Energy bounds for the spin-1 transverse-field Ising chain with Fibonacci bonds

An infinite chain has spins Sₙ of length 1 (ħ = 1). A bond of type A adds −0.5 SˣₙSˣₙ₊₁ to H, and one of type B adds −SˣₙSˣₙ₊₁. Each site adds −Sᶻₙ. The letters are those of the infinite word that A → AB, B → A generates. Bound the ground-state energy per site, e.

Bounds are rounded outwards (lower ones down, upper ones up). Gaps come from the printed bounds.

The word begins ABAABABAABAABABAABABAABA. The letter counts transform by [[1, 1], [1, 0]], with leading eigenvalue (1 + √5)/2, so A and B have frequencies (−1 + √5)/2 and (3 − √5)/2. Counting longer words in the substituted ones gives theirs likewise. Share each term equally among the windows of three spins that hold it. H is the sum of the windows' operators, so e is at least the mean of their lowest levels.

bonds | frequency | operator | lowest level
AA | −2 + √5 | −0.25 Sˣ₁Sˣ₂ − 0.25 Sˣ₂Sˣ₃ − (1/3) Sᶻ₁ − (1/3) Sᶻ₂ − (1/3) Sᶻ₃ | −1.0547
AB | (3 − √5)/2 | −0.25 Sˣ₁Sˣ₂ − 0.5 Sˣ₂Sˣ₃ − (1/3) Sᶻ₁ − (1/3) Sᶻ₂ − (1/3) Sᶻ₃ | −1.1552
BA | (3 − √5)/2 | −0.5 Sˣ₁Sˣ₂ − 0.25 Sˣ₂Sˣ₃ − (1/3) Sᶻ₁ − (1/3) Sᶻ₂ − (1/3) Sᶻ₃ | −1.1552

So e ≥ −1.1315.

On four spins equal shares give −1.1199. Shares may depend on the word, if they still add up along the chain. These optimized and rounded ones do better:

bonds | frequency | operator | lowest level
AAB | −2 + √5 | −0.12 Sˣ₁Sˣ₂ − 0.3 Sˣ₂Sˣ₃ − 0.34 Sˣ₃Sˣ₄ − 0.04 Sᶻ₁ − 0.46 Sᶻ₂ − 0.48 Sᶻ₃ − 0.2 Sᶻ₄ | −1.27623
ABA | (3 − √5)/2 | −0.08 Sˣ₁Sˣ₂ − 0.32 Sˣ₂Sˣ₃ − 0.08 Sˣ₃Sˣ₄ − 0.04 Sᶻ₁ − 0.28 Sᶻ₂ − 0.28 Sᶻ₃ − 0.04 Sᶻ₄ | −0.71645
BAA | −2 + √5 | −0.34 Sˣ₁Sˣ₂ − 0.3 Sˣ₂Sˣ₃ − 0.12 Sˣ₃Sˣ₄ − 0.2 Sᶻ₁ − 0.48 Sᶻ₂ − 0.46 Sᶻ₃ − 0.04 Sᶻ₄ | −1.27623
BAB | (7 − 3√5)/2 | −0.34 Sˣ₁Sˣ₂ − 0.34 Sˣ₂Sˣ₃ − 0.34 Sˣ₃Sˣ₄ − 0.2 Sᶻ₁ − 0.48 Sᶻ₂ − 0.48 Sᶻ₃ − 0.2 Sᶻ₄ | −1.52294

So e ≥ −1.0985.

From above, cut the chain into blocks in symmetrized ground states, so that cut bonds average to zero. For example, open blocks have ground energies −2.032 for A, −2.136 for B, −4.218 for AAB, −4.227 for ABA and −4.338 for BAB. Optimized cuts give e ≤ −1.051 for blocks of up to 2 spins, −1.069 for 4, −1.074 for 6, −1.078 for 8 and −1.080 for 10. With up to six, the main blocks are BAAB (51% of the spins), ABABA (29%) and BABA (20%). After 15 substitutions A and B become blocks of 1597 and 987 spins that tile the chain with the frequencies of A and B. On them, matrix-product states of bond dimension 16 have energies of at most −1735.20 and −1072.46, so the mean energy over the mean length gives e ≤ −1.0865.

In the optimized lower bounds below, each window may pass to the next any operator on their common spins, which can beat the shares printed above. A gap is the distance to −1.0865, as a fraction of |e| ≈ 1.0865.

spins | words | equal shares | gap | optimized | gap | time
3 | 3 | −1.1315 | 4.1% | −1.109 | 2.1% | 0.2 s
4 | 4 | −1.1199 | 3.1% | −1.0961 | 0.88% | 0.6 s

Hence −1.0961 ≤ e ≤ −1.0865. The lower bound comes from the optimized windows of four spins in this table, by a separate certificate that is not printed.